One proton and two neutrons in the 0d5/2 shell with a Gaussian force: bounds on the lowest I = 5/2, T = 1/2 level

One proton and two neutrons occupy one j = 5/2 orbit, a finite basis of 12 states, as in the simplest model of ¹⁹F on a ¹⁶O core. In MeV,
H = −2 n₀ − 1.8 n₁ − 1.55 n₂ − 1.36 n₃ − 1.3 n₄ − 1.68 n₅,
where n_J counts the pairs of angular momentum J = 0, …, 5 (isospin 1 for even J, 0 for odd). The pair energies come, scaled and rounded, from an attraction ∝ exp(−r²/μ²) that is the same in all partial waves, with μ = 1.5 in units of the oscillator length. Bound E, the lowest of the two levels with total spin I = 5/2 and isospin T = 1/2.

Bounds are rounded outwards (lower ones down, upper ones up). Gaps and percentages come from the printed numbers.

⟨H⟩ depends only on the mean n_J ≥ 0, so minimizing it under any conditions that every state obeys bounds E from below. There are 3·2/2 = 3 pairs, so E ≥ 3·(−2) = −6. Written as a sum over pairs, T² fixes Y = n₀ + n₂ + n₄ at T(T + 1)/2 + 3·3·1/8 = 3/2. Likewise I² fixes X = 2 n₁ + 6 n₂ + 12 n₃ + 20 n₄ + 30 n₅ at I(I + 1) + 3·1·j(j + 1) = 35/4 + 105/4 = 35. These sum rules give −5.563, at n₀ = 3/2, n₁ = 5/14 and n₅ = 8/7.

The square of the rank-k multipole operator (k = 2, …, 5) can't be negative. Recoupled into pairs, it is G_k = 3 + 2 Σ R_k(J) n_J ≥ 0, with R_k(J) = −6(−1)^J{5/2 5/2 J; 5/2 5/2 k} (a 6j symbol). The isovector one (k ≥ 1) is G′_k = 9 + 2 (Σ_(J even) − 3 Σ_(J odd)) R_k(J) n_J ≥ 0. The SO(5) quasi-spin Casimir gives n₀ = [(3 − v)(15 − v)/4 + t(t + 1) − 3/4]/6 at seniority v and reduced isospin t. State counting allows (v, t) = (1, 1/2) and (3, 1/2), with n₀ = 7/6 and 0, so n₀ ≤ 7/6.

Of these 10 inequalities the minimum violates one. Each step imposes the violated one that raises the bound most.
1. Imposing n₀ ≤ 7/6 gives E ≥ −5.422, at n₀ = 7/6, n₁ = 3/7, n₂ = 1/3 and n₅ = 15/14.
Now all 10 hold. The linear program's multipliers give a certificate, in which no term after the first is negative in this sector. Using Σ n_J = 3,
H = −759/140 + (139/350) n₃ + (19/100) n₄ + (297/700) (7/6 − n₀) + (163/700) (Y − 3/2) + (3/700) (X − 35) ≥ −759/140.
Leaving out one group at a time, the linear program falls to −5.563 without seniority, and can spare the G′_k, the even-rank G_k or the odd-rank G_k.

Trial states in this sector bound E from above. The one of seniority 1, with n_J ≈ 1.17, 0.21, 0.12, 0.50, 0.21, 0.79, gives E ≤ −5.182. One of greatest G₂, with n_J ≈ 0.98, 0.43, 0.50, 0.07, 0.02, 1.00, gives E ≤ −5.312. The best I = 5/2, T = 1/2 vector in 9 determinants (4 ms), with n_J ≈ 1.01, 0.41, 0.46, 0.09, 0.03, 0.99, gives E ≤ −5.313. The best vector's excess of 0.109 MeV over −5.422 comes from the certificate's terms (multiplier times value in the unrounded state), led by (297/700)·0.154 for (7/6 − n₀) (60%), (139/350)·0.0938 for n₃ (34%) and (19/100)·0.0272 for n₄ (5%). The other 1% is rounding.

For O of the form a†a†a† (T1) or a†a†a (T2), the three-body terms of O†O + OO† ≥ 0 cancel, which leaves 25 matrix conditions on the n_J, of size ≤ 6. Step 1 satisfies them all, so they gain nothing.
conditions | E ≥ | gap | time
sum rules | −5.563 | 32% | <1 ms
linear program | −5.422 | 14% | <1 ms
+ T1 | −5.422 | 14% | 10 ms
+ T2 | −5.422 | 14% | 30 ms
Gaps to the upper bound are shares of the 0.782 MeV of binding below −4.531, the mean energy of all T = 1/2 states. So −5.422 ≤ E ≤ −5.313 MeV.

Adding ⟨H⟩ ≤ −5.31 and extremizing each n_J encloses its mean in the true lowest state.
J | linear program | + T1, T2
0 | 0.90 to 1.17 | 0.90 to 1.17
1 | 0.24 to 0.66 | 0.24 to 0.59
2 | 0.00 to 0.60 | 0.07 to 0.60
3 | 0.00 to 0.29 | 0.00 to 0.29
4 | 0.00 to 0.42 | 0.00 to 0.26
5 | 0.84 to 1.08 | 0.88 to 1.08
An average state of this isospin has n₀ = 0.1, so the lowest one has at least 9.0 times as many J = 0 pairs.